Anharmonic zero-point energy of triplet CN₂

In dimensionless normal coordinates q ∈ ℝ⁴, without rotational and Coriolis terms, model triplet CN₂ by H = Σωᵢ(pᵢ² + qᵢ²)/2 + V₃ + V₄ + 0.2Σqᵢ⁶, with pᵢ = −i∂ᵢ. In cm⁻¹, ω₁ = 1562 (C–N stretch), ω₂ = 1275 (C–N stretch), ω₃ = 451 (bend) and ω₄ = 451 (bend), and

V₃ = −307q₁²q₂ − 43q₂³ + 116(q₂q₃² + q₂q₄²),
V₄ = 24q₁⁴ + 29q₁²q₂² − 41(q₁²q₃² + q₁²q₄²) + 1.8q₂⁴ − 17(q₂²q₃² + q₂²q₄²) + 6(q₃⁴ + q₄⁴) + 12q₃²q₄².

These are the leading terms, rounded, of a fit to B3LYP/def2-TZVPP gradients, and the sextic wall is added by hand. Bound the lowest eigenvalue E. All claims are about this model, not about experiment.

Bounds, including any figure marked "at least", are rounded outwards (lower ones down, upper ones up), and the threshold for t is rounded up. Widths and percentages come from the printed numbers.

The wall is needed. Without it, the potential along q = t(0, −1, 1, 0) is 863t² − 73t³ − 9.2t⁴, negative beyond t = 6.50, so a wave packet moved out there has arbitrarily low energy.

The harmonic ground state has energy 1869.5, plus ¾(24 + 1.8 + 12) + ¼(29 − 82 − 34 + 12) = 9.6 from V₄ and 1.5 from the wall. So E ≤ 1880.6. At second order, V₃'s mean slopes lower this by 102²/2550 = 4.08, and its three-quantum states by 8.81 (5.36 from q₁²q₂). The result, 1867.71, is no bound.

For polynomials Wᵢ(q), ‖(∂ᵢ + Wᵢ)ψ‖² ≥ 0 says that pᵢ² ≥ ∂ᵢWᵢ − Wᵢ². So E ≥ L if the potential plus Σωᵢ(∂ᵢWᵢ − Wᵢ²)/2 − L is a sum of squares. A semidefinite program finds W and Gram matrices of sizes 10, 6, 6, 2, 6, 2, 2 and 1, which are then made exact and checked. The slack is the distance from L to the best upper bound, 1867.89, relative to the 12.7 by which the harmonic state lies above that.

terms in Wᵢ | coefficients | L | slack | time
linear | 5 | 1074.2 | 6250% | 100 ms
linear, and qᵢ², qᵢ³ | 10 | 1605.3 | 2070% | 100 ms
any quadratic (without qᵢ³) | 12 | 1530.9 | 2650% | 100 ms
cubic in qᵢ and one other mode | 28 | 1863.5 | 35% | 100 ms
any cubic | 28 | 1863.5 | 35% | 100 ms

Ritz's method gives E ≤ 1876.35 with up to 2 quanta (15 states), 1867.98 with up to 4 quanta (70 states), 1867.90 with up to 6 quanta (210 states) and 1867.89 with up to 14 quanta (3060 states).

The last certificate's largest terms are

W₁ ≈ 1.003q₁ − 0.114q₁q₂ − 0.012q₁q₃² − 0.012q₁q₄² + 0.01q₁³
W₂ ≈ 0.999q₂ − 0.099q₁² − 0.058 + 0.046q₃² + 0.046q₄²
W₃ ≈ 0.991q₃ + 0.128q₂q₃ − 0.036q₁²q₃ + 0.011q₃³ + 0.01q₃q₄²
W₄ ≈ 0.991q₄ + 0.128q₂q₄ − 0.036q₁²q₄ + 0.011q₄³ + 0.01q₃²q₄

To first order, −307q₁²q₂ calls for 2·(−307)/4399 = −0.14 as the coefficient of q₁q₂ in W₁; the optimum has −0.11. The dual program is a relaxation: it minimizes the energy over moments of q that obey just these inequalities. The next table gives the fall in L when one Wᵢ alone is kept linear, and uncertified moments for linear W / cubic W / the best Ritz state.

mode | loss | ⟨q⟩ | ⟨q²⟩ | ⟨q⁴⟩
1 (1562) | 170 | 0 | 0.770 / 0.507 / 0.501 | 29.86 / 0.55 / 0.75
2 (1275) | 210 | −0.010 / 0.080 / 0.078 | 0.909 / 0.521 / 0.518 | 21.63 / 0.77 / 0.81
3 (451) | 2.3 | 0 | 1.041 / 0.504 / 0.502 | 27.99 / 0.80 / 0.75
4 (451) | 2.3 | 0 | 1.041 / 0.504 / 0.502 | 27.99 / 0.80 / 0.75

Of the first row's slack, the second row (one-mode terms) removes 67%, and the fourth (those and pairs of modes) 99.45%. For this model of triplet CN₂, 1863.5 ≤ E ≤ 1867.89, a width of 0.24% of E. The harmonic value 1869.5 is too high by at least 1.6, and the second-order one is not excluded. With the wall raised from 0.2, the same methods give [1867.3, 1871.0] (width 3.7) at 0.6 and [1874.5, 1880.9] (width 6.4) at 2.

Gaps and ratios use the printed bounds unless stated. Intermediate decimals and uncertified values are each rounded from full precision. The final lower bound is the row 'any cubic', and needs its whole certificate, not just the terms printed.